Slowest relaxation of a stirred mixture of 2 species

N particles react by
2A ⇌ 2B, k = 9 forward, 1 back
A + B ⇌ 2B, k = 3 forward, 1 back
at rates k·nn′/N, or k·n(n − 1)/N for like reactants. Bound the master equation's least nonzero decay rate Δ, over all compositions, as N → ∞.

All bounds are rounded outwards (lower ones down, upper ones up). The percentage width comes from the printed bounds.

Write dp/dt = −Hp/N. Detailed balance holds at A:B = 1:3, so H is similar to a sum of positive terms hᵢⱼ, one for each pair of particles. Two particles: H = [[18,0,−2], [0,3,−2], [−18,−3,4]] on AA,AB,BB. So a pair term has norm at most 20.263.

Upper bounds. The fractions obey a′ = −18a² − 3ab + 3b², b′ = 18a² + 3ab − 3b². Near an equilibrium, linear observables are eigenfunctions up to an error of order 1/√N, so each nonzero eigenvalue x of the linearized dynamics is at least Δ. Its matrix is minus the Jacobian. For example, by composition A:B,
1:3 has [[45,−15], [−45,15]]/4, x(x − 15) = 0, so Δ ≤ 15.

Lower bounds. H² sums products of pair terms that coincide (≥ 0), share one particle (T) or are disjoint (R ≥ 0). If T + tR ≥ κH for n particles and some fixed t, averaging over the n-subsets of N particles gives T + tR(n − 3)/(N − 3) ≥ κH(N − 2)/(n − 2). For large N the left side is at most H², so Δ ≥ κ/(n − 2). For n = 3, κ is the least generalized eigenvalue away from the zero mode. On the class of connected states on which H acts:
AAA,AAB,ABB,BBB: H = [[54,0,−2,0], [0,24,−2,−6], [−54,−6,10,−6], [0,−18,−6,12]], T = [[1944,0,−84,12], [0,306,−30,−72], [−2268,−90,168,−54], [324,−216,−54,114]], 5κ³ − 286κ² + 4305κ − 18720 = 0, κ = 8.035
So Δ ≥ 8.03.
For n = 4, t = 1, κ is the least generalized eigenvalue away from the zero mode. On the class of connected states on which H acts:
AAAA,AAAB,AABB,ABBB,BBBB: H = [[108,0,−2,0,0], [0,63,−2,−6,0], [−108,−9,34,−6,−12], [0,−54,−12,21,−12], [0,0,−18,−9,24]], T + R = [[9720,0,−240,12,24], [0,3186,−132,−360,96], [−12960,−594,1200,−144,−360], [1296,−3240,−288,726,−312], [1944,648,−540,−234,552]], κ = 20.21
So Δ ≥ 10.1.

Lower bounds on Δ as n grows. Knabe's version uses only the n-particle gap ε and the pair term's norm, and the other columns are κ/(n − 2):
n | largest matrix | gap ε of H ≥ | Knabe (ε − 20.263)/(n − 2) | t = 0 | t = 1 | t = 100 | seconds
3 | 4 | 13.62 | none | 8.03 | 8.03 | 8.03 | 0.02
4 | 5 | 26.81 | 3.2735 | 8.25 | 10.1 | 14.908 | 0.01
5 | 6 | 44.27 | 8.00 | 8.40 | 11.8 | 14.960 | 0.01
7 | 8 | 84.11 | 12.7694 | 8.59 | 13.3 | 14.981 | 0.01
10 | 11 | 130.4 | 13.7 | 8.74 | 14.03 | 14.989 | 0.01
15 | 16 | 205.8 | 14.2 | 8.85 | 14.42 | 14.9939 | 0.01
25 | 26 | 356 | 14.5 | 8.93 | 14.68 | 14.9967 | 0.01

So 14.9967 ≤ Δ ≤ 15, a width of 0.022% of the upper bound. A worst state (uncertified) at n = 25, t = 100 has mean composition 27:73%, against 25:75% for the best equilibrium above.